A quantum dot of ten unit cubes in two layers

Layer 1:
· · A · · · ·
B C D · · · ·

Layer 2:
· · · · · · ·
· E F G H I J

Layers are stacked along z, with x to the right and y up the page. Bound the lowest eigenvalue λ of the continuum −∇² in the union of A to J, with ψ = 0 on its surface. How much does λ rise when one cube is removed?

Bounds, including those on each rise, are rounded outwards (lower ones down, upper ones up). Gaps and rises come from the printed bounds.

Enlarging the dot lowers λ, so the enclosing 7×2×2 box gives λ ≥ π²(1/49 + 1/4 + 1/4) ≥ 5.136. The ball of the same volume 10, with a radius just under 1.3366, lies lower too (Faber–Krahn), so λ ≥ π²/1.3366² ≥ 5.524. Along a wall-to-wall chord of length ℓ, the kinetic energy is at least π²/ℓ² per unit probability. Summed over the axis-parallel chords through a point, 1/ℓ² is 1/9 + 1/4 + 1/4 = 11/18 in D; 1/36 + 1/4 + 1 = 23/18 in E and F; 1/9 + 1/4 + 1 = 49/36 in C; 1/36 + 1 + 1 = 73/36 in G, H, I and J; 1/9 + 1 + 1 = 19/9 in B; 1/4 + 1 + 1 = 9/4 in A. So λ ≥ 11π²/18 ≥ 6.031.

A plane section, which costs at least its own lowest level (certified separately), can replace two of the chords. Each cube then pays for its section and for the chord normal to it.

normal | sections and their lower bounds | a cheapest cube | λ ≥
x | ADF 9.58; CE 12.33; B, G, H, I, J 19.73 | F: 9.58 + π²/36 | 9.85
y | BCDEFGHIJ 4.49; A 19.73 | D: 4.49 + π²/4 | 6.95
z | ABCD 9.35; EFGHIJ 10.14 | C: 9.35 + π²/4 | 11.81

The inscribed 2×1×2 box CDEF gives λ ≤ 3π²/2 ≤ 14.81. A better trial state mixes the normalized ground states of four boxes, each extended by zero: u₁ on CDEF (2×1×2, level 14.81), u₂ on EFGHIJ (6×1×1, level 20.02), u₃ on BCD (3×1×1, level 20.84) and u₄ on AD (1×2×1, level 22.21). Where they overlap, (∫uᵢuⱼ, ∫∇uᵢ·∇uⱼ) is (0.214, 2.72) for u₁u₂; (0.486, 6.54) for u₁u₃; (0.216, 1.61) for u₁u₄; (0.214, 2.89) for u₃u₄. These are rounded to the safe side, and ψ = 10u₁ + u₂ + u₃ + 2u₄ has ∫ψ² ≥ 129.496 and ∫|∇ψ|² ≤ 1871.86, so λ ≤ 14.46.

Hersch's method gives each shared face its own number p, and adds p∫ψ² over that face to the energy on one side and −p∫ψ² on the other, which changes nothing in total. Each cube then separates into intervals with these Robin coefficients at their ends (∞ at walls), and λ is at least the lowest cube's level. The table gives each interval's two coefficients and its ground state, with rounded constants and coordinates measured within the cube, and adds up the exact levels, each rounded down.

cube | x ends: ground state | y | z | level ≥
A | (∞, ∞): sin(πx) | (−2.6, ∞): sinh(2.57(1−y)) | (∞, ∞): sin(πz) | 9.86 − 6.61 + 9.86 = 13.11
B | (∞, −2.6): sinh(2.57x) | (∞, ∞): sin(πy) | (∞, ∞): sin(πz) | −6.61 + 9.86 + 9.86 = 13.11
C | (2.6, −0.8): sinh(0.419x + 0.16) | (∞, ∞): sin(πy) | (∞, 0.5): sin(1.84z) | −0.18 + 9.86 + 3.37 = 13.05
D | (0.8, ∞): sin(1.96(1−x)) | (∞, 2.6): sin(2.40y) | (∞, 0.5): sin(1.84z) | 3.83 + 5.74 + 3.37 = 12.94
E | (∞, −0.3): sin(1.35x) | (∞, ∞): sin(πy) | (−0.5, ∞): sin(1.17(1−z)) | 1.82 + 9.86 + 1.35 = 13.03
F | (0.3, 2.6): sin(1.32(1−x) + 0.47) | (∞, ∞): sin(πy) | (−0.5, ∞): sin(1.17(1−z)) | 1.75 + 9.86 + 1.35 = 12.96
G | (−2.6, 2.6): exp(−2.6x) | (∞, ∞): sin(πy) | (∞, ∞): sin(πz) | −6.76 + 9.86 + 9.86 = 12.96
H | (−2.6, 2.6): exp(−2.6x) | (∞, ∞): sin(πy) | (∞, ∞): sin(πz) | −6.76 + 9.86 + 9.86 = 12.96
I | (−2.6, 2.6): exp(−2.6x) | (∞, ∞): sin(πy) | (∞, ∞): sin(πz) | −6.76 + 9.86 + 9.86 = 12.96
J | (−2.6, ∞): sinh(2.57(1−x)) | (∞, ∞): sin(πy) | (∞, ∞): sin(πz) | −6.61 + 9.86 + 9.86 = 13.11

Hence λ ≥ 12.94, set by D, which beats the planes' 11.81. Subdividing tightens this. Each row below uses the optimal p on its grid for the lower bound, and Rayleigh–Ritz with piecewise triquadratic functions for the upper one. Graded parts grow as 1:3:5 from both ends.

parts per side | numbers p | functions | lower | upper | gap/upper | time
1 | 10 | 21 | 13.00 | 14.07 | 7.6% | 10 ms
2 equal | 160 | 363 | 13.23 | 13.86 | 4.5% | 40 ms
4 equal | 1600 | 3927 | 13.47 | 13.76 | 2.1% | 0.4 s
4 graded | 1600 | 3927 | 13.55 | 13.74 | 1.4% | 0.4 s
6 graded | 5760 | 14531 | 13.628 | 13.722 | 0.69% | 2.6 s

Removing a cube can only raise λ. The same method encloses the new level, here for six of the cubes, favouring the well-occupied ones, beside the (uncertified) probability that each held before. Rises are measured from [13.628, 13.722].

removed | probability | lower | upper | rise
C, which cuts off B | 23% | 17.08 | 17.41 | 24% to 28%
D, which cuts off A | 33% | 18.20 | 18.49 | 32% to 36%
E | 17% | 16.30 | 16.72 | 18% to 23%
F, which cuts off GHIJ | 24% | 17.33 | 17.63 | 26% to 30%
G, which cuts off HIJ | 0.7% | 13.75 | 13.92 | 0.20% to 2.2%
H, which cuts off IJ | <0.1% | 13.55 | 13.75 | at most 0.90%